Keeping one direction of a positive remainder for a Coulomb-plus-linear potential in three dimensions

(a) A particle in three dimensions has H = −∇² + V with V = 9r − 1/r (ħ²/2m = 1). E₀ is its lowest energy with angular momentum ℓ = 3. Compare V with a solvable potential, then improve that bound by the Cauchy–Schwarz inequality.
(b) As in (a), with V = 9r − 10/r.
(c) As in (a), with V = 9r − 16/r.

Bounds are rounded outwards (lower ones down, upper ones up). Percentages come from the rounded numbers as printed.

(a) Writing ψ = r³Yf(r), with Y a spherical harmonic, makes f a radial function in 9 dimensions, with ∇²f = f″ + 8f′/r and weight r⁸.

With the Coulomb potential V₀ = −20/r, H₀ has levels eₙ = −100/(n + 4)². It has φ = e^(−5r/2) at energy e₀ = −25/4 and a gap Δ = 9/4 above it. The remainder P = V − V₀ − 26 is nonnegative,
  r(V − V₀ − 26) = 9r² − 26r + 19 = 9(r − 13/9)² + 2/9 ≥ 0
and dropping it gives E₀ ≥ −25/4 + 26 = 79/4.

Keep instead P ≥ |Pφ⟩⟨Pφ|/⟨P⟩ and H₀ ≥ e₀ + Δ(1 − |φ⟩⟨φ|). Their sum exceeds e₀ by at least the lower eigenvalue δ of a 2 × 2 matrix on the span of φ and Pφ, with trace Δ + ⟨P²⟩/⟨P⟩ and determinant Δ⟨P⟩. Averaging over the normalized φ², ⟨rⁿ⁺¹⟩/⟨rⁿ⟩ = (n + 9)/5, so ⟨1/r²⟩ = 25/56, ⟨1/r⟩ = 5/8, ⟨r⟩ = 9/5 and ⟨r²⟩ = 18/5. Then
  ⟨P⟩ = ⟨9r − 26 + 19/r⟩ = 81/5 − 26 + 95/8 = 83/40
  ⟨P²⟩ = ⟨81r² − 468r + 1018 − 988/r + 361/r²⟩ = 1458/5 − 4212/5 + 1018 − 1235/2 + 9025/56 = 3041/280
  trace = 9/4 + (3041/280)/(83/40) = 17393/2324 and determinant = 747/160
so E₀ ≥ 79/4 + δ = 79/4 + 17393/4648 − √((17393/4648)² − 747/160) > 20.43. From above, φ itself gives E₀ ≤ 79/4 + 83/40 = 873/40 < 21.83.

Take f = (1 + r/2)φ with φ = r³ e^(−5r), so that f′/φ = −5r/2 − 3 + 3/r. Averaging over the normalized φ², ⟨rⁿ⁺¹⟩/⟨rⁿ⟩ = (n + 15)/10, so ⟨1/r²⟩ = 50/91, ⟨1/r⟩ = 5/7, ⟨r⟩ = 3/2, ⟨r²⟩ = 12/5 and ⟨r³⟩ = 102/25. Then
  norm = ⟨r²/4 + r + 1⟩ = 3/5 + 3/2 + 1 = 31/10
  kinetic = ⟨25r²/4 + 15r − 6 − 18/r + 9/r²⟩ = 15 + 45/2 − 6 − 90/7 + 450/91 = 4293/182
  potential = ⟨9r³/4 + 9r² + 35r/4 − 1 − 1/r⟩ = 459/50 + 108/5 + 105/8 − 1 − 5/7 = 59067/1400
and E₀ ≤ (4293/182 + 59067/1400)/(31/10) < 21.22.

So 20.43 ≤ E₀ ≤ 21.22, a gap of 11% of the kinetic energy (7.51). Numerically (uncertified) E₀ ≈ 21.186. On the same scale the lower bounds 19.75 and 20.43 miss it by 19% and 10%, and the upper bounds 21.83 and 21.22 by 8.6% and 0.45%. The projection recovers 47% of what dropping P lost.

(b) With the Coulomb potential V₀ = −24/r, H₀ has levels eₙ = −144/(n + 4)². It has φ = e^(−3r) at energy e₀ = −9 and a gap Δ = 81/25 above it. The remainder P = V − V₀ − 112/5 is nonnegative,
  r(V − V₀ − 112/5) = 9r² − 112r/5 + 14 = 9(r − 56/45)² + 14/225 ≥ 0
and dropping it gives E₀ ≥ −9 + 112/5 = 67/5.

Averaging over the normalized φ², ⟨rⁿ⁺¹⟩/⟨rⁿ⟩ = (n + 9)/6, so ⟨1/r²⟩ = 9/14, ⟨1/r⟩ = 3/4, ⟨r⟩ = 3/2 and ⟨r²⟩ = 5/2. Then
  ⟨P⟩ = ⟨9r − 112/5 + 14/r⟩ = 27/2 − 112/5 + 21/2 = 8/5
  ⟨P²⟩ = ⟨81r² − 2016r/5 + 18844/25 − 3136/(5r) + 196/r²⟩ = 405/2 − 3024/5 + 18844/25 − 2352/5 + 126 = 353/50
  trace = 81/25 + (353/50)/(8/5) = 3061/400 and determinant = 648/125
so E₀ ≥ 67/5 + δ = 67/5 + 3061/800 − √((3061/800)² − 648/125) > 14.151. From above, φ itself gives E₀ ≤ 67/5 + 8/5 = 15.

Take f = (1 − r/4)φ with φ = r² e^(−9r/2), so that f′/φ = 9r/8 − 21/4 + 2/r. Averaging over the normalized φ², ⟨rⁿ⁺¹⟩/⟨rⁿ⟩ = (n + 13)/9, so ⟨1/r²⟩ = 27/44, ⟨1/r⟩ = 3/4, ⟨r⟩ = 13/9, ⟨r²⟩ = 182/81 and ⟨r³⟩ = 910/243. Then
  norm = ⟨r²/16 − r/2 + 1⟩ = 91/648 − 13/18 + 1 = 271/648
  kinetic = ⟨81r²/64 − 189r/16 + 513/16 − 21/r + 4/r²⟩ = 91/32 − 273/16 + 513/16 − 63/4 + 27/11 = 1601/352
  potential = ⟨9r³/16 − 9r²/2 + 67r/8 + 5 − 10/r⟩ = 455/216 − 91/9 + 871/72 + 5 − 15/2 = 43/27
and E₀ ≤ (1601/352 + 43/27)/(271/648) < 14.684.

So 14.151 ≤ E₀ ≤ 14.684, a gap of 5.3% of the kinetic energy (10.1). Numerically (uncertified) E₀ ≈ 14.6276. On the same scale the lower bounds 13.400 and 14.151 miss it by 12% and 4.7%, and the upper bounds 15.000 and 14.684 by 3.7% and 0.56%. The projection recovers 61% of what dropping P lost.

(c) With the Coulomb potential V₀ = −28/r, H₀ has levels eₙ = −196/(n + 4)². It has φ = e^(−7r/2) at energy e₀ = −49/4 and a gap Δ = 441/100 above it. The remainder P = V − V₀ − 83/4 is nonnegative,
  r(V − V₀ − 83/4) = 9r² − 83r/4 + 12 = 9(r − 83/72)² + 23/576 ≥ 0
and dropping it gives E₀ ≥ −49/4 + 83/4 = 17/2.

Averaging over the normalized φ², ⟨rⁿ⁺¹⟩/⟨rⁿ⟩ = (n + 9)/7, so ⟨1/r²⟩ = 7/8, ⟨1/r⟩ = 7/8, ⟨r⟩ = 9/7 and ⟨r²⟩ = 90/49. Then
  ⟨P⟩ = ⟨9r − 83/4 + 12/r⟩ = 81/7 − 83/4 + 21/2 = 37/28
  ⟨P²⟩ = ⟨81r² − 747r/2 + 10345/16 − 498/r + 144/r²⟩ = 7290/49 − 6723/14 + 10345/16 − 1743/4 + 126 = 4213/784
  trace = 441/100 + (4213/784)/(37/28) = 54886/6475 and determinant = 2331/400
so E₀ ≥ 17/2 + δ = 17/2 + 27443/6475 − √((27443/6475)² − 2331/400) > 9.25. From above, φ itself gives E₀ ≤ 17/2 + 37/28 = 275/28 < 9.83.

Take f = φ = r e^(−9r/2), so that f′/φ = 1/r − 9/2. Averaging over the normalized φ², ⟨rⁿ⁺¹⟩/⟨rⁿ⟩ = (n + 11)/9, so ⟨1/r²⟩ = 9/10, ⟨1/r⟩ = 9/10 and ⟨r⟩ = 11/9. Then
  kinetic = ⟨81/4 − 9/r + 1/r²⟩ = 81/4 − 81/10 + 9/10 = 261/20
  potential = ⟨9r − 16/r⟩ = 11 − 72/5 = −17/5
and E₀ ≤ 261/20 − 17/5 = 193/20 = 9.65.

So 9.25 ≤ E₀ ≤ 9.65, a gap of 3.2% of the kinetic energy (12.6). Numerically (uncertified) E₀ ≈ 9.618. On the same scale the lower bounds 8.50 and 9.25 miss it by 8.9% and 2.9%, and the upper bounds 9.83 and 9.65 by 1.7% and 0.25%. The projection recovers 67% of what dropping P lost.